Raising a lower bound with T1 and T2 operators, a few at a time: 6 electrons in 6 orbitals of carbonyl ylide with its C3–H7 bond stretched to 1.70 Å

Carbonyl ylide (C₂H₄O, SMILES C=[O+][CH2-], with its heavy atoms numbered from the left), with its C3–H7 bond stretched from 1.07 to 1.70 Å. Bond lengths in Å: C1–O, O–C3 1.29; C3–H6 1.08. We keep 6 electrons in 6 localized RHF/6-31G orbitals, and freeze the other 18. Filled in the mean field: 1 = σ(C3–H6), 2 = σ(C3–H7), 3 = p(C1) − p(C3). Empty: 4 = π*(C1–O–C3), 5 = σ*(C3–H7), 6 = σ*(C3–H6).

Let a_p and b_p remove an up and a down electron from orbital p, and E_pq = a_p†a_q + b_p†b_q. Then H = Σ h_pq E_pq + ½ Σ (pq|rs) (E_pq E_rs − δ_qr E_ps) is defined by these rounded integrals, with h_pq = h_qp and (pq|rs) = (qp|rs) = (rs|pq). Any others are set to zero. That can drop small repulsion integrals, apart from their mean field, which we add to h. With that and the rounding, this H is only a model of the active space. Energies are in millihartree.
h11 = −2796, h22 = −2244, h33 = −1838, h44 = −1726, h55 = −1937, h66 = −1822, h12 = −104, h15 = −13, h16 = −251, h25 = −367, h26 = −25, h34 = 429, h56 = −24
(11|11) = 696, (11|22) = 350, (11|33) = 341, (11|44) = 346, (11|55) = 366, (11|66) = 643, (22|22) = 523, (22|33) = 283, (22|44) = 289, (22|55) = 522, (22|66) = 344, (33|33) = 383, (33|44) = 386, (33|55) = 292, (33|66) = 328, (44|44) = 446, (44|55) = 304, (44|66) = 337, (55|55) = 558, (55|66) = 361, (66|66) = 646
(12|12) = 17, (13|13) = 27, (14|14) = 24, (15|15) = 21, (16|16) = 153, (23|23) = 17, (24|24) = 13, (25|25) = 166, (26|26) = 18, (34|34) = 139, (35|35) = 13, (36|36) = 14, (45|45) = 12, (46|46) = 13, (56|56) = 19
(11|12) = −10, (11|15) = −25, (11|16) = 21, (11|25) = 115, (11|26) = 36, (11|34) = −130, (11|56) = −4, (22|12) = 28, (22|15) = 31, (22|16) = 67, (22|25) = 11, (22|26) = −18, (22|34) = −106, (22|56) = −3, (33|12) = 8, (33|16) = 58, (33|25) = 79, (33|34) = 4, (33|56) = −15, (44|12) = 7, (44|15) = −4, (44|16) = 64, (44|25) = 84, (44|26) = −5, (44|34) = −3, (44|56) = −21, (55|12) = 23, (55|15) = 27, (55|16) = 80, (55|26) = −20, (55|34) = −111, (55|56) = −9, (66|12) = −14, (66|15) = −24, (66|16) = −13, (66|25) = 113, (66|26) = 33, (66|34) = −120, (66|56) = −7
(12|15) = 17, (12|16) = 23, (12|25) = 14, (12|26) = 3, (12|34) = −12, (12|56) = 7, (13|14) = −25, (13|23) = 12, (13|24) = −11, (13|35) = 9, (13|36) = 16, (13|45) = −9, (13|46) = −16, (14|23) = −11, (14|24) = 10, (14|35) = −8, (14|36) = −16, (14|45) = 8, (14|46) = 16, (15|16) = 10, (15|26) = 4, (15|34) = −8, (15|56) = 11, (16|25) = 40, (16|26) = −20, (16|34) = −44, (16|56) = −19, (23|24) = −14, (23|35) = 13, (23|36) = 6, (23|45) = −13, (23|46) = −6, (24|35) = −12, (24|36) = −6, (24|45) = 12, (24|46) = 6, (25|26) = 5, (25|34) = −46, (25|56) = −18, (26|56) = 14, (34|56) = 4, (35|36) = 5, (35|45) = −12, (35|46) = −5, (36|45) = −4, (36|46) = −13, (45|46) = 4

E₀ is the lowest energy of this finite-basis H for 6 electrons with total spin 0. ⟨H⟩ is linear in the moments γ_pq = ⟨E_pq⟩ and Γ(pq|rs) = ⟨E_pq E_rs⟩ − δ_qr γ_ps, the spin-free one- and two-electron reduced density matrices (RDMs). As H is real, we can take the state to be real, with γ_pq = γ_qp and Γ(pq|rs) = Γ(rs|pq) = Γ(qp|sr). Minimizing ⟨H⟩ over all values of the moments that meet a chosen set of necessary conditions is a semidefinite program, and gives a lower bound (the variational 2-RDM method, or bootstrap).

Our operators are the excitations E_pq, the triplet excitations M_pq = √6 b_p†a_q, the singlet pairs S_pq = b_q a_p + b_p a_q, the triplet pairs T_pq = √6 a_q a_p, the hole pairs S† and T†, and c_p = √2 a_p and c†. The square roots only clear fractions. Averaging a state over all directions of its spin leaves γ and Γ unchanged, so we always do so, for trial states too. Then γ and Γ determine the averages of our operators' products, through ⟨a_p†a_q⟩ = γ_pq/2, ⟨a_p†b_r†b_s a_q⟩ = [2Γ(pq|rs) + Γ(ps|rq)]/6 and ⟨a_p†a_r†a_s a_q⟩ = [Γ(pq|rs) − Γ(ps|rq)]/6, and the same with a and b exchanged.

The N-representability conditions that we impose are:
- Sum rules, two for the number of electrons and one for the total spin: Σ γ_pp = 6, Σ_r Γ(pq|rr) = 5γ_pq and Σ_r Γ(pr|rq) = −γ_pq.
- The square O†O has ⟨O†O⟩ ≥ 0 for every real combination O of the operators in a chosen basis, so that their moment matrix ⟨A†B⟩ is positive semidefinite. It has a block for each type of operator, and the constant 1 counts as type E. Complete blocks give the P (S, T), Q (S†, T†) and G (E, M) conditions.

For a cubic operator O, the three-body terms cancel in the anticommutator {O†, O} = O†O + OO†, which we take as its square. So ⟨{O†, O}⟩ ≥ 0 is one more condition on the same moments (Erdahl). Cubic operators in the basis get blocks of their own, with entries ⟨{A†, B}⟩. The blocks Ec and Ma hold the products E_pq c_r (spin 1/2) and M_pq a_r (spin 3/2), and if complete they give the T2 condition. Sc and Ta hold S_pq c_r (spin 1/2) and T_pq a_r (spin 3/2), and give T1. Not all are independent, as S_pq c_r + S_qr c_p + S_rp c_q = 0.

This H is small enough to diagonalize, so we do that first. To make a trial state, we take the main kets of the exact lowest state, and optimize and round their amplitudes. This trial state, which we don't normalize, gives an upper bound. In its kets, pq creates the singlet pair a_p†b_q† + a_q†b_p†, and pp creates a_p†b_p†.
ψ = 1000|11 22 33⟩ − 344|11 22 44⟩ − 212|11 33 55⟩ − 83|22 33 66⟩ + 77|11 44 55⟩ − 58|11 23 45⟩ + 30|22 44 66⟩ − 27|13 22 46⟩ − 19|11 33 56⟩ + 18|33 55 66⟩ − 17|16 25 33⟩ − 15|12 33 66⟩ − 12|13 22 45⟩ + 11|11 24 36⟩ − 10|11 22 55⟩ − 10|22 33 56⟩ − 9|11 33 66⟩ − 9|12 33 55⟩ − 9|22 33 55⟩ − 8|11 22 34⟩ − 8|11 25 33⟩ + 8|11 44 56⟩ − 8|22 33 44⟩ − 7|11 25 34⟩ − 7|15 22 33⟩ − 7|44 55 66⟩ − 6|11 22 66⟩ + 6|13 46 55⟩ + 6|16 25 44⟩ − 5|11 22 56⟩ + 5|11 25 44⟩ + 5|11 26 34⟩ + 5|12 44 66⟩ − 5|16 22 33⟩ + 5|23 45 66⟩ − 4|11 26 33⟩ − 4|11 33 44⟩ + 4|12 33 44⟩ − 4|15 26 33⟩ + 4|15 33 66⟩ + 4|16 22 44⟩ + 4|22 44 55⟩ + 4|22 44 56⟩ + 4|26 33 55⟩ + 3|11 44 66⟩ + 3|13 24 55⟩ − 3|15 22 34⟩ + 3|16 33 55⟩ + 2|14 23 66⟩
Its energy is U ≈ −8489.303, and its correlation energy, counted from its first ket, is 109. The orbitals hold 1.98, 1.90, 1.78, 0.22, 0.10 and 0.02 electrons. By the gap we mean U minus the lower bound, and by a gain or loss a rise or fall of the lower bound. We also use E₀ to judge our progress and decide when to stop.

We start with every linear and quadratic operator in the basis. The bound is then −8496.98.

At each step we look for single operators or small groups that would rule out the current minimizer, and shortlist them, mainly by cheap estimates that use ψ. We try each candidate by solving again, and keep the one that raises the bound most per operator. Those that we show or work through are picked afterwards: the winner, and a sample that favours large gains and violations. Choices are made before rounding, and ties or very near ties are broken arbitrarily. Gains, losses and computed bounds follow from the rounded gaps, so a very small gain or loss shows as zero. Moments, matrix entries, weights and other diagnostics are each rounded from unrounded values, so they can disagree in the last digits, or show as zero when small. Numbers are computed in floating point unless they are called proved. Proved bounds are rounded outwards, and the windows between them come from the printed numbers, as do percentages. By the minimizer we mean the optimal moments, taken near their analytic centre if they aren't unique.

The dual solution is a certificate: it writes ⟨H⟩ as the bound plus nonnegative terms, such as weighted squares. A term's slack is its value in ψ, so the slacks add up to the gap and show where the bound, or ψ, falls short. In a tight certificate, an operator's square can therefore have a large weight only if the operator nearly annihilates ψ. A certificate's split into squares isn't unique, so squares that we quote in different places can come from different splits. If a square averages to −v at the minimizer, forcing it up to zero should raise the bound by about kv²/2, where k is its stiffness. A new operator often gains more than that, since it allows other squares too. One extra solve gives the stiffness of every square: 1/k = gᵀ(∇²Φ)⁻¹g, where g is the gradient of that average with respect to the independent moments, and Φ = −μ Σ log det is the interior-point solver's barrier, summed over the blocks and scalar inequalities, at the central path's point with μ = gap/200.

Step 1. The gap is 7.68. We try 22 candidates, and show 6.
The off-diagonal moments that lower the minimizer's energy most, relative to ψ, are Γ(16|16) = −0.184 (−0.165 in ψ; coefficient 153 in ⟨H⟩, counting every term with this moment), Γ(25|25) = −0.420 (−0.402 in ψ; coefficient 166 in ⟨H⟩), Γ(25|34) = 0.110 (0.081 in ψ; coefficient −92 in ⟨H⟩) and Γ(11|34) = −0.010 (−0.018 in ψ; coefficient −260 in ⟨H⟩).
add | lowest eigenvector of the enlarged matrix | eigenvalue −v | eigenvector's square in ψ | k | kv²/2 | gain
M11a3 | M11a3 | −0.0052 | 0.0052 | 3300 | 0.04 | 0.06
M22a5, M32a4 | M22a5 + 0.2 M32a4 | −0.026 | 0.0061 | 1800 | 0.61 | 0.86
S45c2, S55c3 | S45c2 − 0.2 S55c3 | −0.028 | 0.0086 | 780 | 0.31 | 0.39
S56c2 | S56c2 | −0.0015 | 0.016 | 1800 | <0.01 | 0.01
T12a6, T13a4, T23a4 | 0.8 T13a4 + 0.5 T23a4 − 0.3 T12a6 | −0.020 | 0.0078 | 2600 | 0.52 | 0.58
T13a6 | T13a6 | −0.0037 | 0.0039 | 1300 | 0.01 | 0.02
We keep M22a5 and M32a4. To see why M22a5 and M32a4 go together, note that M22a5|11 23 45⟩ = −M32a4|11 22 44⟩. These kets have amplitudes −58 and −344 in ψ, so they cancel in M22a5 + 0.17 M32a4. Its square averages to 0.0056 in ψ, against 0.037 for M22a5 alone. The new certificate has M32a4 in the square of M22a5 + 0.21 M32a4, with weight 46, and its cross terms with M32a4 supply −19 of the coefficient −92 of Γ(25|43) in ⟨H⟩.

Step 2. The gap is 6.82. We try 48 candidates, and show 12.
Terms with most slack, taking at most one from each block: the square of E14 − 0.94 E13 − 0.73 E36 − 0.37 E23 + … with weight 25 has 0.8; the square of M55 + 0.92 M33 − 0.9 M16 + 0.83 M22 + … with weight 19 has 0.5; the square of T16† − 0.45 T34† + 0.29 T15† + 0.18 T25† + … with weight 43 has 0.41.
(a) The minimizer has Γ(24|42) = −0.201 (−0.205 in ψ; coefficient 13 in ⟨H⟩) and Γ(23|45) = 0.116 (0.103 in ψ; coefficient −26 in ⟨H⟩). For A = M22a5, B = M44a5 and C = M32a4,
⟨{A†, A}⟩ = 3γ22 − 3Γ(22|22) − Γ(22|55) − 2Γ(25|52) = 0.035
⟨{A†, B}⟩ = −Γ(22|44) − 2Γ(24|42) = −0.014, ⟨{B†, B}⟩ = 3γ44 − 3Γ(44|44) − Γ(44|55) − 2Γ(45|54) = 0.017
⟨{A†, C}⟩ = −2Γ(23|45) − Γ(25|43) = −0.170, ⟨{B†, C}⟩ = Γ(23|45) + 2Γ(25|43) = −0.008, ⟨{C†, C}⟩ = 3γ33 − 2Γ(22|33) + Γ(22|44) − Γ(23|32) − Γ(24|42) − 2Γ(33|44) − Γ(34|43) = 0.83
So O = A + 0.6B + 0.2C has ⟨{O†, O}⟩ = −0.012, against 0.0071 in ψ.
Adding M44a5 would give the enlarged matrix the lowest eigenvalue −0.0086, whose eigenvector's square has stiffness 2200, which suggests a gain of 0.08. It gains 0.18.
(b) The minimizer has Γ(23|45) = 0.116 (0.103 in ψ; coefficient −26 in ⟨H⟩) and Γ(22|55) = 0.019 (0.014 in ψ). For A = M22a5, B = M32a4 and C = M51a2,
⟨{A†, A}⟩ = 3γ22 − 3Γ(22|22) − Γ(22|55) − 2Γ(25|52) = 0.0348
⟨{A†, B}⟩ = −2Γ(23|45) − Γ(25|43) = −0.1696, ⟨{B†, B}⟩ = 3γ33 − 2Γ(22|33) + Γ(22|44) − Γ(23|32) − Γ(24|42) − 2Γ(33|44) − Γ(34|43) = 0.826
⟨{A†, C}⟩ = 3Γ(15|25) = 0.095, ⟨{B†, C}⟩ = 2Γ(14|35) + Γ(15|34) = 0.12, ⟨{C†, C}⟩ = 3γ55 + Γ(11|22) − 2Γ(11|55) − Γ(12|21) − Γ(15|51) − 2Γ(22|55) − Γ(25|52) = 5.64
So O = A + 0.2B − 0.02C has ⟨{O†, O}⟩ = −0.0025, against 0.0051 in ψ.
Adding M51a2 would give eigenvalue −0.0025 and stiffness 19000, so we expect 0.06. It gains 0.09.
(c) The minimizer has Γ(33|33) = 1.748 (1.763 in ψ) and Γ(35|35) = −0.11 (−0.02 in ψ; coefficient 13 in ⟨H⟩). For A = S33c4 and B = S55c4,
⟨{A†, A}⟩ = 8 − 8γ33 − 4γ44 + 4Γ(33|33) + 4Γ(33|44) = 0.001
⟨{A†, B}⟩ = 4Γ(35|35) = −0.44, ⟨{B†, B}⟩ = 8 − 4γ44 − 8γ55 + 4Γ(44|55) + 4Γ(55|55) = 6.80
So O = A + 0.06B has ⟨{O†, O}⟩ = −0.027, against 0.018 in ψ.
Adding S33c4 and S55c4 would give eigenvalue −0.027 and stiffness 240, so we expect 0.09. They gain 0.12, though neither helps alone.
Gains from other candidates: E26c1 → 0.02; M11a3 → 0.03; M42a4 → 0.01; M42a5, M52a4 and M53a5 → 0.29; M55a6 → 0.05; M64a6 → 0.02; S44c3, S45c2 and S55c3 → 0.19; T13a4 and T23a4 → 0.21; T15a6, T25a6 and T34a5 → 0.34.
We keep M44a5, which takes two electrons from π*(C1–O–C3) and σ*(C3–H7) and puts one into π*(C1–O–C3). The new certificate has M44a5 in the square of M22a5 + 0.23 M44a5 + 0.21 M32a4, with weight 57.

Step 3. The gap is 6.64. We try 48 candidates, and show 10.
(a) The minimizer has Γ(11|33) = 3.498 (3.521 in ψ) and γ44 = 0.228 (0.224 in ψ). For A = T13a4, B = T23a4 and C = T12a6,
⟨{A†, A}⟩ = 6 − 3γ11 − 3γ33 − 3γ44 + Γ(11|33) + Γ(11|44) − Γ(13|31) − Γ(14|41) + Γ(33|44) − Γ(34|43) = 0.005
⟨{A†, B}⟩ = −3γ12 + Γ(12|33) + Γ(12|44) − Γ(13|32) − Γ(14|42) = −0.022, ⟨{B†, B}⟩ = 6 − 3γ22 − 3γ33 − 3γ44 + Γ(22|33) + Γ(22|44) − Γ(23|32) − Γ(24|42) + Γ(33|44) − Γ(34|43) = 0.002
⟨{A†, C}⟩ = Γ(23|64) − Γ(24|63) = 0.019, ⟨{B†, C}⟩ = −Γ(13|64) + Γ(14|63) = −0.007, ⟨{C†, C}⟩ = 6 − 3γ11 − 3γ22 − 3γ66 + Γ(11|22) + Γ(11|66) − Γ(12|21) − Γ(16|61) + Γ(22|66) − Γ(26|62) = 0.01
So O = A + 0.8B − 0.4C has ⟨{O†, O}⟩ = −0.038, against 0.013 in ψ.
Adding T12a6, T13a4 and T23a4 would give eigenvalue −0.021 and stiffness 1800, so we expect 0.40. They gain 0.37, though none of them helps alone.
(b) The minimizer has Γ(23|45) = 0.116 (0.103 in ψ; coefficient −26 in ⟨H⟩) and Γ(22|55) = 0.021 (0.014 in ψ). For A = M22a5, B = M32a4 and C = M21a5,
⟨{A†, A}⟩ = 3γ22 − 3Γ(22|22) − Γ(22|55) − 2Γ(25|52) = 0.0358
⟨{A†, B}⟩ = −2Γ(23|45) − Γ(25|43) = −0.171, ⟨{B†, B}⟩ = 3γ33 − 2Γ(22|33) + Γ(22|44) − Γ(23|32) − Γ(24|42) − 2Γ(33|44) − Γ(34|43) = 0.83
⟨{A†, C}⟩ = −3Γ(12|22) + Γ(12|55) − Γ(15|52) = 0.036, ⟨{B†, C}⟩ = 0, ⟨{C†, C}⟩ = 3γ22 − 2Γ(11|22) + Γ(11|55) − Γ(12|21) − Γ(15|51) − 2Γ(22|55) − Γ(25|52) = 0.32
So O = A + 0.2B − 0.1C has ⟨{O†, O}⟩ = −0.0034, against 0.0066 in ψ.
Adding M21a5 would give eigenvalue −0.0035 and stiffness 13000, so we expect 0.08. It gains 0.14.
Gains from other candidates: M32a5 and M52a3 → 0.18; M44a6 → 0.02; S15c6 → 0.01; S33c4 and S55c4 → 0.16; S56c1 and S56c2 → 0.17; T12a6 and T13a4 → 0.08; T13a4 and T23a4 → 0.26; T15a6 and T25a6 → 0.26.
We keep M21a5, which takes two electrons from σ(C3–H6) and σ*(C3–H7) and puts one into σ(C3–H7). The new certificate has M21a5 in the square of M22a5 + 0.22 M44a5 + 0.2 M32a4 − 0.07 M21a5, with weight 58, and its cross terms with M21a5 supply 25 of the coefficient 56 of Γ(12|22) in ⟨H⟩.

Step 4. The gap is 6.50. We try 50 candidates, and show 4.
Gains from some candidates: M32a5 and M52a3 → 0.16; M43a5, M53a4 and M63a4 → 0.19; S33c4 and S55c4 → 0.14; T12a6, T13a4 and T23a4 → 0.28.
A larger group can help where its members can't. So when progress is slow, we may also add many of a block's operators at once, and repeatedly drop those that the certificate needs least. Of the groups along the way that are small enough for one step (never over 14) and keep over 15% of the gain that the pruning starts with, we take the one that gains most per operator. Blocks that are hardly violated or lack fewer than four operators are left out. A dash means that the operators added gain too little to be worth pruning, or that pruning left no such group. In blocks Ec, Ma and Sc the pruning starts from only 64 of the missing operators.
block | lowest eigenvalue if complete | missing operators | gain from all | group left by pruning | its gain | per operator
Ec | −0.056 | 216 | 6.11 | E11c2, E12c1, E15c1, E22c5, E32c3, E33c2, E33c5, E42c3, E43c2, E44c5, E45c3, E45c4, E52c2 | 0.15 | 0.012
Ma | −0.055 | 86 | 4.35 | M14a6, M24a6, M31a6, M32a5, M41a6, M42a5, M42a6, M43a4, M45a6, M51a4, M52a4, M53a5, M61a4, M62a4 | 1.48 | 0.11
Sc | −0.062 | 90 | 4.94 | S11c4, S22c4, S23c1, S23c5, S23c6, S33c4, S36c1, S44c3, S46c1, S56c1, S66c3 | 0.87 | 0.079
Ta | −0.021 | 20 | 0.74 | T12a4, T13a6, T14a6, T15a6, T25a6, T34a5 | 0.43 | 0.072
We keep M14a6, M24a6, M31a6, M32a5, M41a6, M42a5, M42a6, M43a4, M45a6, M51a4, M52a4, M53a5, M61a4 and M62a4.

Step 5. The gap is 5.02. We try 29 candidates, and show 11.
Terms with most slack: the square of E22 + 0.98 E55 − 0.94 E25 − 3.26 + … with weight 143 has 0.6; the square of M43a4 + 0.99 M41a6 + 0.37 M32a5 + 0.36 M31a6 + … with weight 27 has 0.37; the square of M16 − 0.63 M33 + 0.62 M66 − 0.43 M22 + … with weight 21 has 0.29.
(a) The minimizer has γ33 = 1.766 (1.776 in ψ). For A = M31a6, B = M32a5 and C = M32a6,
⟨{A†, A}⟩ = 3γ33 − 2Γ(11|33) + Γ(11|66) − Γ(13|31) − Γ(16|61) − 2Γ(33|66) − Γ(36|63) = 0.0005
⟨{A†, B}⟩ = Γ(12|65) − Γ(15|62) = −0.0008, ⟨{B†, B}⟩ = 3γ33 − 2Γ(22|33) + Γ(22|55) − Γ(23|32) − Γ(25|52) − 2Γ(33|55) − Γ(35|53) = 0.0041
⟨{A†, C}⟩ = −2Γ(12|33) + Γ(12|66) − Γ(13|32) − Γ(16|62) = −0.015, ⟨{B†, C}⟩ = Γ(22|56) − Γ(25|62) − 2Γ(33|56) − Γ(35|63) = −0.023, ⟨{C†, C}⟩ = 3γ33 − 2Γ(22|33) + Γ(22|66) − Γ(23|32) − Γ(26|62) − 2Γ(33|66) − Γ(36|63) = 0.26
So O = A + 0.6B + 0.1C has ⟨{O†, O}⟩ = −0.0021, against 0.0046 in ψ.
Adding M32a6 would give eigenvalue −0.0041 and stiffness 8300, so we expect 0.07. It gains 0.16.
(b) The minimizer has Γ(22|33) = 3.354 (3.385 in ψ) and γ44 = 0.228 (0.224 in ψ). For A = S34c2 and B = S33c5,
⟨{A†, A}⟩ = 4 − 2γ22 − 2γ33 − 2γ44 + Γ(22|33) + Γ(22|44) + 2Γ(33|44) + 2Γ(34|43) = 0.002
⟨{A†, B}⟩ = 2Γ(25|43) = −0.113, ⟨{B†, B}⟩ = 8 − 8γ33 − 4γ55 + 4Γ(33|33) + 4Γ(33|55) = 1.16
So O = A + 0.1B has ⟨{O†, O}⟩ = −0.0090, against 0.0041 in ψ.
Adding S33c5 and S34c2 would give eigenvalue −0.0093 and stiffness 1800, so we expect 0.08. They gain 0.08, though neither helps alone.
Gains from other candidates: M11a3 → 0.07; M12a5, M33a5 and M65a6 → 0.12; M13a6 → 0.04; M24a5 → 0.12; M41a2 → 0.11; M51a2 → 0.01; M55a6 → 0.01; M63a6 → 0.06; S13c4, S33c5 and S34c2 → 0.10.
We keep M32a6, which takes two electrons from σ(C3–H7) and σ*(C3–H6) and puts one into p(C1) − p(C3). The new certificate has M32a6 in the square of M41a6 + 0.84 M31a6 + 0.57 M32a5 + 0.11 M32a6 + …, with weight 32, and its cross terms with M32a6 supply −15 of the coefficient −24 of Γ(12|34) in ⟨H⟩.

Step 6. The gap is 4.86. We try 48 candidates, and show 10.
Slack in each block or other part of the certificate, leaving out any that rounds to zero: E 1.94, M 0.62, S 0.30, S† 0.63, T 0.19, T† 0.06, Ma 1.12.
Off the diagonal, the energy is lowered most by Γ(25|34) = 0.106 (0.081 in ψ; coefficient −92 in ⟨H⟩), Γ(16|16) = −0.177 (−0.165 in ψ; coefficient 153 in ⟨H⟩), Γ(34|55) = 0.005 (0.000 in ψ; coefficient −222 in ⟨H⟩) and Γ(16|34) = 0.060 (0.050 in ψ; coefficient −88 in ⟨H⟩).
The minimizer has γ55 = 0.108 (0.099 in ψ) and γ66 = 0.0227 (0.0198 in ψ). For A = T15a6 and B = T25a6,
⟨{A†, A}⟩ = 6 − 3γ11 − 3γ55 − 3γ66 + Γ(11|55) + Γ(11|66) − Γ(15|51) − Γ(16|61) + Γ(55|66) − Γ(56|65) = −0.001
⟨{A†, B}⟩ = −3γ12 + Γ(12|55) + Γ(12|66) − Γ(15|52) − Γ(16|62) = 0.009, ⟨{B†, B}⟩ = 6 − 3γ22 − 3γ55 − 3γ66 + Γ(22|55) + Γ(22|66) − Γ(25|52) − Γ(26|62) + Γ(55|66) − Γ(56|65) = 0.013
So O = A − 0.5B has ⟨{O†, O}⟩ = −0.0068, against 0.0042 in ψ.
Adding T15a6 and T25a6 would give eigenvalue −0.0058 and stiffness 1200, so we expect 0.02. They gain 0.02, and separately they gain 0.00 and 0.00.
Other candidates:
add | eigenvector | −v | in ψ | k | kv²/2 | gain
M14a5 | 0.7 M43a4 − 0.5 M53a5 + 0.4 M42a5 − 0.03 M14a5 + … | −0.0049 | 0.0074 | 4800 | 0.06 | 0.13
M24a5 | 0.7 M43a4 − 0.6 M53a5 − 0.2 M42a5 − 0.04 M24a5 + … | −0.0054 | 0.0060 | 5400 | 0.08 | 0.13
M33a5 | 0.8 M33a5 − 0.5 M44a5 − 0.2 M22a5 − 0.2 M32a4 + … | −0.0075 | 0.011 | 1200 | 0.03 | 0.05
M35a6 | 0.7 M41a6 − 0.5 M31a6 + 0.4 M53a5 + 0.03 M35a6 + … | −0.0024 | 0.0058 | 5600 | 0.02 | 0.03
M63a6 | 0.7 M63a6 − 0.5 M43a4 + 0.3 M53a5 − 0.2 M41a6 + … | −0.0074 | 0.0072 | 1600 | 0.04 | 0.08
S33c5, S34c2 | S34c2 + 0.1 S33c5 | −0.0092 | 0.0039 | 1800 | 0.08 | 0.08
T12a5, T23a4 | 0.9 T23a4 + 0.3 T12a5 | −0.0069 | 0.0047 | 990 | 0.02 | 0.02
T12a6, T23a4 | 0.9 T23a4 + 0.5 T12a6 | −0.0051 | 0.0029 | 3700 | 0.05 | 0.11
T15a6, T25a6, T34a6 | 0.9 T15a6 − 0.3 T25a6 − 0.3 T34a6 | −0.0088 | 0.0035 | 1000 | 0.04 | 0.04
We keep M14a5, which takes two electrons from π*(C1–O–C3) and σ*(C3–H7) and puts one into σ(C3–H6).

Step 7. The gap is 4.73. We try 48 candidates, and show 6.
The minimizer has γ33 = 1.767 (1.776 in ψ). For A = E31c6, B = E46c6 and C = E45c6,
⟨{A†, A}⟩ = 2γ33 + Γ(11|66) + 2Γ(13|31) − Γ(33|66) = 0.0122
⟨{A†, B}⟩ = Γ(13|46) = 0.054, ⟨{B†, B}⟩ = γ44 − Γ(44|66) + Γ(66|66) = 0.23
⟨{A†, C}⟩ = 2Γ(13|45) = 0.041, ⟨{B†, C}⟩ = Γ(45|64) + Γ(56|66) = 0.01, ⟨{C†, C}⟩ = 2γ44 − Γ(44|66) + 2Γ(45|54) + Γ(55|66) = 0.45
So O = A − 0.2B − 0.1C has ⟨{O†, O}⟩ = −0.0035, against 0.0072 in ψ.
Adding E31c6, E45c6 and E46c6 would give eigenvalue −0.0037 and stiffness 3900, so we expect 0.03. They gain 0.03, though none of them helps alone.
Other candidates:
add | eigenvector | −v | in ψ | k | kv²/2 | gain
M22a3 | 0.8 M43a4 − 0.6 M22a3 + 0.2 M52a4 + 0.09 M42a5 + … | −0.0043 | 0.0042 | 5300 | 0.05 | 0.11
M24a5 | 0.7 M43a4 − 0.6 M53a5 + 0.2 M52a4 − 0.04 M24a5 + … | −0.0053 | 0.0047 | 5800 | 0.08 | 0.14
M41a5 | 0.8 M41a6 + 0.4 M43a4 − 0.2 M53a5 − 0.1 M41a5 + … | −0.0022 | 0.0043 | 9600 | 0.02 | 0.07
M63a6 | 0.7 M63a6 − 0.5 M43a4 − 0.3 M41a6 + 0.2 M53a5 + … | −0.0074 | 0.0069 | 1600 | 0.04 | 0.07
S33c5, S34c2 | S34c2 + 0.1 S33c5 | −0.0088 | 0.0039 | 1800 | 0.07 | 0.07
We keep M24a5, which takes two electrons from π*(C1–O–C3) and σ*(C3–H7) and puts one into σ(C3–H7).

Step 8. The gap is 4.59. We try 48 candidates, and show 8.
add | eigenvector | −v | in ψ | k | kv²/2 | gain
M12a3 | 0.6 M42a5 + 0.6 M32a5 − 0.4 M43a4 − 0.2 M12a3 + … | −0.0020 | 0.0070 | 3800 | 0.01 | 0.03
M22a3 | 0.7 M43a4 − 0.6 M22a3 + 0.1 M42a5 + 0.1 M52a4 + … | −0.0042 | 0.0035 | 5000 | 0.04 | 0.10
M41a2 | 0.7 M42a5 + 0.5 M32a5 − 0.4 M31a6 − 0.022 M41a2 + … | −0.0022 | 0.0033 | 22000 | 0.05 | 0.09
M41a5 | 0.8 M41a6 + 0.4 M43a4 − 0.3 M53a5 − 0.1 M41a5 + … | −0.0027 | 0.0038 | 7700 | 0.03 | 0.08
M51a6, M53a4, M63a4 | 0.8 M53a4 + 0.4 M63a4 − 0.2 M51a6 − 0.2 M44a5 + … | −0.010 | 0.0039 | 970 | 0.05 | 0.08
M63a6 | 0.7 M63a6 − 0.5 M43a4 − 0.3 M41a6 + 0.3 M31a6 + … | −0.0079 | 0.0064 | 1500 | 0.05 | 0.07
S33c5, S34c2 | S34c2 + 0.1 S33c5 | −0.010 | 0.0040 | 1800 | 0.09 | 0.08
T12a6, T23a4 | 0.9 T23a4 + 0.4 T12a6 | −0.0049 | 0.0030 | 3300 | 0.04 | 0.08
We keep M22a3, which takes two electrons from σ(C3–H7) and p(C1) − p(C3) and puts one into σ(C3–H7).

Step 9. The gap is 4.49. We try 31 candidates, and show 11.
(a) The minimizer has Γ(11|44) = 0.431 (0.440 in ψ) and γ66 = 0.0224 (0.0198 in ψ). For A = T14a6,
⟨{A†, A}⟩ = 6 − 3γ11 − 3γ44 − 3γ66 + Γ(11|44) + Γ(11|66) − Γ(14|41) − Γ(16|61) + Γ(44|66) − Γ(46|64) = −0.0018
So O = A has ⟨{O†, O}⟩ = −0.0018, against 0.0028 in ψ.
Adding T14a6 would give eigenvalue −0.0018 and stiffness 6900, so we expect 0.01. It gains 0.02.
(b) For A = M31a6, B = M32a5, C = M33a4 and D = M32a6,
⟨{A†, A}⟩ = 3γ33 − 2Γ(11|33) + Γ(11|66) − Γ(13|31) − Γ(16|61) − 2Γ(33|66) − Γ(36|63) = 0.00211
⟨{A†, B}⟩ = Γ(12|65) − Γ(15|62) = −0.00023, ⟨{B†, B}⟩ = 3γ33 − 2Γ(22|33) + Γ(22|55) − Γ(23|32) − Γ(25|52) − 2Γ(33|55) − Γ(35|53) = 0.0098
⟨{A†, C}⟩ = Γ(13|64) − Γ(14|63) = 0.00659, ⟨{B†, C}⟩ = Γ(23|54) − Γ(24|53) = 0.0073, ⟨{C†, C}⟩ = 3γ33 − 3Γ(33|33) − Γ(33|44) − 2Γ(34|43) = 0.0494
⟨{A†, D}⟩ = −2Γ(12|33) + Γ(12|66) − Γ(13|32) − Γ(16|62) = −0.0131, ⟨{B†, D}⟩ = Γ(22|56) − Γ(25|62) − 2Γ(33|56) − Γ(35|63) = −0.0217, ⟨{C†, D}⟩ = Γ(23|64) − Γ(24|63) = 0.0084, ⟨{D†, D}⟩ = 3γ33 − 2Γ(22|33) + Γ(22|66) − Γ(23|32) − Γ(26|62) − 2Γ(33|66) − Γ(36|63) = 0.258
So O = A + 0.3B − 0.2C + 0.09D has ⟨{O†, O}⟩ = −0.00042, against 0.0037 in ψ.
Adding M33a4 would give eigenvalue −0.0017 and stiffness 22000, so we expect 0.03. It gains 0.09.
(c) The minimizer has Γ(25|43) = −0.059 (−0.042 in ψ; coefficient −92 in ⟨H⟩) and Γ(33|55) = 0.178 (0.167 in ψ). For A = M33a5, B = M44a5 and C = M32a4,
⟨{A†, A}⟩ = 3γ33 − 3Γ(33|33) − Γ(33|55) − 2Γ(35|53) = 0.027
⟨{A†, B}⟩ = −Γ(33|44) − 2Γ(34|43) = 0.008, ⟨{B†, B}⟩ = 3γ44 − 3Γ(44|44) − Γ(44|55) − 2Γ(45|54) = 0.007
⟨{A†, C}⟩ = Γ(23|45) − Γ(25|43) = 0.172, ⟨{B†, C}⟩ = Γ(23|45) + 2Γ(25|43) = −0.005, ⟨{C†, C}⟩ = 3γ33 − 2Γ(22|33) + Γ(22|44) − Γ(23|32) − Γ(24|42) − 2Γ(33|44) − Γ(34|43) = 0.86
So O = A − 0.5B − 0.2C has ⟨{O†, O}⟩ = −0.015, against 0.014 in ψ.
Adding M33a5 would give eigenvalue −0.012 and stiffness 1400, so we expect 0.10. It gains 0.17.
Gains from other candidates: M12a3 → 0.04; M53a4 → 0.03; M54a5 → 0.02; M63a5 → 0.03; M63a6 → 0.06; M64a5 → 0.04; S23c4, S33c5 and S34c2 → 0.19; S33c5 and S34c2 → 0.16.
We keep M33a5, which takes two electrons from p(C1) − p(C3) and σ*(C3–H7) and puts one into p(C1) − p(C3). Note that M33a5|11 23 45⟩ = M32a4|11 22 44⟩ and M33a5|11 25 34⟩ = −M32a4|11 22 44⟩. In ψ, |11 23 45⟩, |11 25 34⟩ and |11 22 44⟩ have amplitudes −58, −7 and −344, so they cancel in M33a5 − 0.15 M32a4. Its square averages to 0.011 in ψ, against 0.036 for M33a5 alone. The new certificate has M33a5 in the square of M33a5 − 0.5 M44a5 − 0.21 M32a4 − 0.1 M22a5 + …, with weight 15, and its cross terms with M33a5 supply 5.6 of the coefficient 17 of Γ(23|32) in ⟨H⟩.

Step 10. The gap is 4.32. We try 49 candidates, and show 8.
add | eigenvector | −v | in ψ | k | kv²/2 | gain
M12a5 | 0.8 M33a5 + 0.5 M12a5 − 0.3 M44a5 − 0.1 M32a4 + … | −0.0054 | 0.010 | 1600 | 0.02 | 0.05
M33a4 | 0.6 M31a6 + 0.5 M32a5 + 0.4 M43a4 − 0.2 M33a4 + … | −0.0022 | 0.0046 | 8400 | 0.02 | 0.10
M31a5 | 0.5 M53a5 − 0.5 M32a5 − 0.4 M42a5 − 0.3 M31a5 + … | −0.0048 | 0.0068 | 2300 | 0.03 | 0.10
M31a5, M33a4 | 0.6 M32a5 + 0.4 M31a6 − 0.3 M53a5 + 0.3 M42a5 + … | −0.0075 | 0.0075 | 1500 | 0.04 | 0.18
M41a2 | 0.8 M42a5 + 0.5 M32a5 − 0.3 M41a6 − 0.022 M41a2 + … | −0.0023 | 0.0039 | 22000 | 0.06 | 0.09
M63a5 | 0.8 M53a5 − 0.5 M22a3 − 0.1 M52a4 + 0.09 M63a5 + … | −0.0015 | 0.0030 | 9000 | 0.01 | 0.05
S11c6, S15c6, S22c6 | 0.8 S15c6 − 0.6 S11c6 + 0.1 S22c6 | −0.0067 | 0.0067 | 2200 | 0.05 | 0.05
T12a6, T23a4 | 0.9 T23a4 + 0.5 T12a6 | −0.0032 | 0.0029 | 4000 | 0.02 | 0.04
We keep M33a4, which takes two electrons from p(C1) − p(C3) and π*(C1–O–C3) and puts one into p(C1) − p(C3).

Step 11. The gap is 4.22. We try 48 candidates, and show 7.
Gains from some candidates: M12a5 → 0.05; M13a4 → 0.01; M23a5 → 0.08; M23a5, M31a5 and M53a6 → 0.17; M31a5 → 0.08; M41a2 → 0.09; S33c5 and S34c2 → 0.04.
We again add many operators at once and prune them. In blocks Ec, Ma and Sc the pruning starts from only 64 of the missing operators.
block | lowest eigenvalue if complete | missing operators | gain from all | group left by pruning | its gain | per operator
Ec | −0.026 | 216 | 3.83 | E11c2, E11c5, E11c6, E12c1, E15c1, E16c1, E22c6, E26c2, E31c3, E33c6, E34c1, E36c3, E41c3, E43c1 | 0.10 | 0.007
Ma | −0.025 | 66 | 2.07 | M23a5, M25a6, M32a3, M34a6, M41a2, M42a4, M43a5, M43a6, M53a4, M61a5, M61a6, M62a5, M62a6, M63a6 | 0.60 | 0.043
Sc | −0.033 | 90 | 2.66 | S11c6, S15c6, S22c1, S22c6, S33c2, S33c5, S34c2, S34c5, S44c2, S55c1, S55c2, S56c2, S66c1 | 0.40 | 0.031
Ta | −0.0083 | 20 | 0.16 | – | – | –
We keep M41a2, which takes two electrons from σ(C3–H6) and σ(C3–H7) and puts one into π*(C1–O–C3).

Step 12. The gap is 4.13. We try 48 candidates, and show 8.
add | eigenvector | −v | in ψ | k | kv²/2 | gain
M12a5 | 0.8 M33a5 + 0.4 M12a5 − 0.3 M44a5 − 0.1 M32a4 + … | −0.0045 | 0.010 | 1900 | 0.02 | 0.04
M23a5 | 0.5 M53a5 − 0.5 M31a6 + 0.4 M33a4 + 0.1 M23a5 + … | −0.0042 | 0.0062 | 2000 | 0.02 | 0.08
M23a5, M31a5 | 0.6 M53a5 + 0.4 M33a4 − 0.4 M31a6 − 0.3 M31a5 + … | −0.0083 | 0.0094 | 1100 | 0.04 | 0.14
M31a5 | 0.5 M41a6 − 0.5 M53a5 + 0.5 M32a5 + 0.3 M31a5 + … | −0.0048 | 0.0079 | 1700 | 0.02 | 0.06
M41a5 | 0.8 M41a6 + 0.4 M43a4 − 0.2 M32a5 − 0.1 M41a5 + … | −0.0024 | 0.0032 | 7800 | 0.02 | 0.06
M52a3 | 0.6 M53a5 − 0.5 M43a4 − 0.4 M31a6 − 0.03 M52a3 + … | −0.0016 | 0.0061 | 4500 | 0.01 | 0.03
S33c5, S34c2 | S34c2 + 0.09 S33c5 | −0.0048 | 0.0038 | 2700 | 0.03 | 0.04
T12a3, T13a5, T14a6 | T14a6 + 0.07 T13a5 − 0.017 T12a3 | −0.0030 | 0.0043 | 7100 | 0.03 | 0.04
We keep M23a5, which takes two electrons from p(C1) − p(C3) and σ*(C3–H7) and puts one into σ(C3–H7). Note that (M33a4)†|11 23 45⟩ = −(M23a5)†|11 22 44⟩. These kets have amplitudes −58 and −344 in ψ, so they cancel in the adjoint of M33a4 + 0.17 M23a5. Its square averages to 0.013 in ψ, against 0.044 for M33a4 alone.

Step 13. The gap is 4.05. We try 48 candidates, and show 10.
add | eigenvector | −v | in ψ | k | kv²/2 | gain
M12a3 | 0.6 M22a3 − 0.5 M32a5 − 0.4 M42a5 + 0.2 M12a3 + … | −0.0027 | 0.0078 | 2500 | 0.01 | 0.03
M12a4 | 0.8 M43a4 + 0.5 M22a3 − 0.2 M31a6 + 0.08 M12a4 + … | −0.0016 | 0.0059 | 4100 | 0.01 | 0.03
M31a4, M41a3, M53a4 | 0.9 M53a4 − 0.3 M31a4 + 0.3 M33a5 − 0.1 M44a5 + … | −0.0067 | 0.0081 | 1000 | 0.02 | 0.03
M34a5 | 0.9 M33a5 − 0.5 M44a5 − 0.2 M32a4 − 0.024 M34a5 + … | −0.0029 | 0.010 | 5700 | 0.02 | 0.05
M41a5 | 0.8 M41a6 + 0.4 M43a4 − 0.4 M32a5 − 0.1 M41a5 + … | −0.0024 | 0.0031 | 7500 | 0.02 | 0.08
M63a5 | 0.9 M53a5 − 0.3 M31a6 + 0.2 M33a4 + 0.09 M63a5 + … | −0.0017 | 0.0039 | 10000 | 0.01 | 0.06
M63a6 | 0.7 M63a6 + 0.4 M31a6 − 0.4 M43a4 + 0.3 M53a5 + … | −0.0050 | 0.0038 | 1600 | 0.02 | 0.05
M64a6 | 0.6 M41a6 − 0.5 M64a6 + 0.5 M31a6 − 0.2 M33a4 + … | −0.0021 | 0.0038 | 4600 | 0.01 | 0.03
S33c5, S34c2 | S34c2 + 0.09 S33c5 | −0.0056 | 0.0037 | 3000 | 0.05 | 0.06
T23a5, T45a6 | T23a5 + 0.018 T45a6 | −0.0016 | 0.0033 | 9200 | 0.01 | 0.02
We keep M41a5, which takes two electrons from σ(C3–H6) and σ*(C3–H7) and puts one into π*(C1–O–C3).

Step 14. The gap is 3.97. We try 49 candidates, and show 4.
Gains from some candidates: M11a4 and M13a6 → 0.04; M31a2 → 0.05; M53a4 → 0.02; T23a5, T24a6 and T45a6 → 0.03.
We again add many operators at once and prune them. In blocks Ec and Sc the pruning starts from only 64 of the missing operators.
block | lowest eigenvalue if complete | missing operators | gain from all | group left by pruning | its gain | per operator
Ec | −0.021 | 216 | 3.58 | E11c5, E11c6, E15c1, E16c1, E22c6, E26c2, E31c3, E33c6, E34c1, E36c3, E41c3, E42c3, E43c1 | 0.14 | 0.011
Ma | −0.023 | 63 | 1.82 | M25a6, M32a3, M34a6, M42a4, M43a5, M43a6, M51a6, M53a4, M61a5, M61a6, M62a5, M62a6, M63a4, M63a6 | 0.53 | 0.038
Sc | −0.029 | 90 | 2.41 | S11c2, S11c6, S15c6, S22c1, S22c6, S33c2, S33c5, S34c2, S34c5, S44c2, S55c1, S55c2, S56c2, S66c1 | 0.52 | 0.037
Ta | −0.0046 | 20 | 0.11 | – | – | –
We keep M31a2, which takes two electrons from σ(C3–H6) and σ(C3–H7) and puts one into p(C1) − p(C3).

In tables, O combines the new operators, and perhaps some already in the basis, so that its square has a negative average at the minimizer.

Steps 15 to 18, showing only what we keep:
step | gap | add | O | ⟨{O†, O}⟩ | in ψ | gain
15 | 3.92 | M12a5 | M33a5 + 0.6 M12a5 − 0.2 M32a4 + 0.1 M21a5 | −0.0047 | 0.015 | 0.06
16 | 3.86 | M11a5 | M33a5 + 0.9 M22a5 + 0.6 M11a5 | −0.0033 | 0.0033 | 0.10
17 | 3.76 | M11a3 | M22a3 + 0.8 M11a3 − 0.7 M43a4 − 0.13 M52a4 − 0.06 M61a4 + 0.01 M14a6 | −0.0023 | 0.0054 | 0.06
18 | 3.70 | M34a5 | M33a5 − 0.6 M44a5 + 0.4 M11a5 − 0.2 M32a4 − 0.04 M34a5 | −0.0020 | 0.013 | 0.07

At steps 2 and 5 we also tried adding many operators at once and pruning them, but got no better small group. With 32 operators added, the bound is −8492.93 and the gap is 3.63. We stop here, after trying two more steps and undoing them, because they gain little per operator. The first one's best candidate, M63a5, would gain only 0.04. Adding many operators at once and pruning them gives no better small group.

To judge what completing one block would gain, we can add up kv²/2 over the negative eigenvectors that it would have at the last minimizer:
block | lowest eigenvalue | Σ kv²/2 | gain
Ec | −0.021 | 5.1 | 3.24
Ma | −0.023 | 1.1 | 1.48
Sc | −0.025 | 1.3 | 2.09
Ta | −0.0031 | 0.08 | 0.05
Completing every cubic block would leave a gap of 0.389.

The sum-of-squares certificate for the conditions that we chose, rounded to rational numbers and verified in exact arithmetic, proves E₀ ≥ −8492.94. These are some of its main squares:
weight | operator | slack
423 | E16 + 0.15 E55 + 0.13 E22 − 0.42 + … | 0.23
210 | E25 − 0.49 E55 − 0.49 E22 + 1.34 + … | 0.36
152 | E55 + 0.99 E22 + 0.68 E44 − 3.32 + … | 0.38
60 | S44 + 0.35 S33 + 0.13 S55 + 0.13 S66 + … | 0.06
108 | M43a4 − 0.47 M22a3 + 0.31 M53a5 + 0.27 M31a6 + … | 0.20
43 | M33a5 + 0.66 M22a5 + 0.49 M11a5 − 0.15 M44a5 + … | 0.17
Note that S44|11 22 44⟩ = S33|11 22 33⟩. These kets have amplitudes −344 and 1000 in ψ, so they cancel in S44 + 0.34 S33. Its square averages to 0.0008 in ψ, against 0.42 for S44 alone.

With the trial state, we have proved −8492.94 ≤ E₀ ≤ −8489.30, a window of 3.64, or 3.3% of ψ's correlation energy. Our earlier diagonalization gave E₀ ≈ −8489.44, so the lower bound is off by 3.50 and the upper by 0.14.